Temple and Lehmann bounds for the Cornell potential for bottomonium in the s wave

In the continuum in three dimensions, H = −0.2∇² + V(r), in GeV and GeV⁻¹, for two quarks of mass 5, with V(r) = −0.6/r + 0.15r. Bound the lowest level E with ℓ = 0, using N-term polynomials in r times r e^(−1.75r) or in r² times r e^(−0.8r²) as reduced radial functions. Errors are relative to the kinetic energy.

Bounds are rounded outwards (lower ones down, upper ones up), and Temple's parameter ρ is rounded down. Errors and the gap come from the printed numbers.

Temple's bound, E ≥ ⟨H⟩ − σ²/(ρ − ⟨H⟩) with σ² = ⟨H²⟩ − ⟨H⟩², follows from (H − E)(H − ρ) ≥ 0. It needs a ρ above ⟨H⟩ and no higher than the rest of this sector's spectrum. Interval arithmetic shows V ≥ 0.4874 − 0.996/r. That Coulomb potential, a constant plus 0.2[−b/r] with b = 4.98, adds 0.2[−b²/(2n + 2)²] to that constant for n nodes. It therefore has its second level at 0.4874 + 0.2[−(4.98/4)²] ≈ 0.1774, so take ρ = 0.17. For reference, node counting gives −0.311799376 < E < −0.311799374, with a kinetic energy near 0.571. The tables give the N-term Ritz upper bound, that state's variance and Temple bound, and Lehmann's lower bound. Brackets give errors from the middle of the node count's interval.

For u = r e^(−1.75r), Hu/u = 0.1/r − 0.6125 + 0.15r. ⟨1/r⟩ = 7/4 = 1.75 and ⟨r⟩ = 6/7 ≈ 0.857143, so ⟨H⟩ ≈ −0.308929. The square is 0.01/r² − 0.1225/r + 0.40515625 − 0.18375r + 0.0225r², so ⟨H²⟩ ≈ 0.061250 − 0.214375 + 0.405156 − 0.157500 + 0.022041 ≈ 0.116572 and σ² ≈ 0.021135. Temple subtracts 0.021135/0.47893 ≈ 0.04413.
With u normalized and ru added, the matrices of 1, H and H² are S ≈ [[1, 0.857143], [0.857143, 0.979592]], H ≈ [[−0.308929, −0.278061], [−0.278061, −0.104373]] and G ≈ [[0.116572, 0.00126367], [0.00126367, 0.44658]]. From the unrounded entries, Ritz's equation is λ² − 0.284524λ − 0.184053 ≈ 0. Lehmann's bound, the best Temple bound in the span, is the root below ρ of det(G − ρH − λ(H − ρS)), here λ² − 4.55538λ − 1.52796 ≈ 0.
N | Ritz | its σ² | its Temple bound | Lehmann
1 | −0.3089 (0.51%) | 0.02114 | −0.354 (7.4%) | −0.354 (7.4%)
2 | −0.3097 (0.37%) | 0.0106 | −0.332 (3.5%) | −0.3139 (0.37%)
3 | −0.311773 (0.0046%) | 0.0000341 | −0.311844 (0.0078%) | −0.311840 (0.0071%)
4 | −0.3117911 (0.0014%) | 0.000124 | −0.31205 (0.044%) | −0.311840 (0.0071%)
6 | −0.3117993655 (1.7×10⁻⁶%) | 2.47×10⁻⁷ | −0.31179988 (0.000088%) | −0.31179949 (0.000020%)
At N = 6 (60 ms), the Ritz state's innermost 1% of probability carries 84% of σ², and its outermost 1% carries 3%. The node count's ρ = 0.304 would take Lehmann's bound to −0.311799439 (0.000011%).

For u = r e^(−0.8r²), Hu/u = −0.6/r + 0.96 + 0.15r − 0.512r². ⟨1/r⟩ = 0.8√10/√π ≈ 1.427299, ⟨r⟩ = √10/(2√π) ≈ 0.8920621 and ⟨r²⟩ = 15/16 = 0.9375, so ⟨H⟩ ≈ −0.242570. The square is 0.36/r² − 1.152/r + 0.7416 + 0.9024r − 0.96054r² − 0.1536r³ + 0.262144r⁴, so ⟨H²⟩ ≈ 1.152000 − 1.644249 + 0.741600 + 0.804997 − 0.900506 − 0.171276 + 0.384000 ≈ 0.36657 and σ² ≈ 0.30773. Temple subtracts 0.30773/0.41257 ≈ 0.7459.
Adding r²u gives S ≈ [[1, 0.9375], [0.9375, 1.46484]], H ≈ [[−0.24257, −0.217976], [−0.217976, 0.160194]] and G ≈ [[0.366566, 0.157733], [0.157733, 0.48095]]. From the unrounded entries, Ritz's equation is λ² − 0.364494λ − 0.147408 ≈ 0. Lehmann's is λ² − 0.722567λ − 1.39093 ≈ 0.
N | Ritz | its σ² | its Temple bound | Lehmann
1 | −0.242 (12%) | 0.3077 | −0.989 (119%) | −0.989 (119%)
2 | −0.2427 (12%) | 0.315 | −1.006 (122%) | −0.873 (98%)
3 | −0.280 (5.6%) | 0.297 | −0.940 (110%) | −0.694 (67%)
4 | −0.283 (5.0%) | 0.307 | −0.961 (114%) | −0.671 (63%)
6 | −0.294 (3.1%) | 0.301 | −0.943 (111%) | −0.611 (52%)
8 | −0.299 (2.2%) | 0.292 | −0.922 (107%) | −0.589 (49%)
At N = 8 (70 ms), the Ritz state's innermost 1% of probability carries 82% of σ², and its outermost 1% carries 1%.

With ρ = 0.17, the tables give at best −0.31179949 ≤ E ≤ −0.3117993655, a gap of 0.000022%.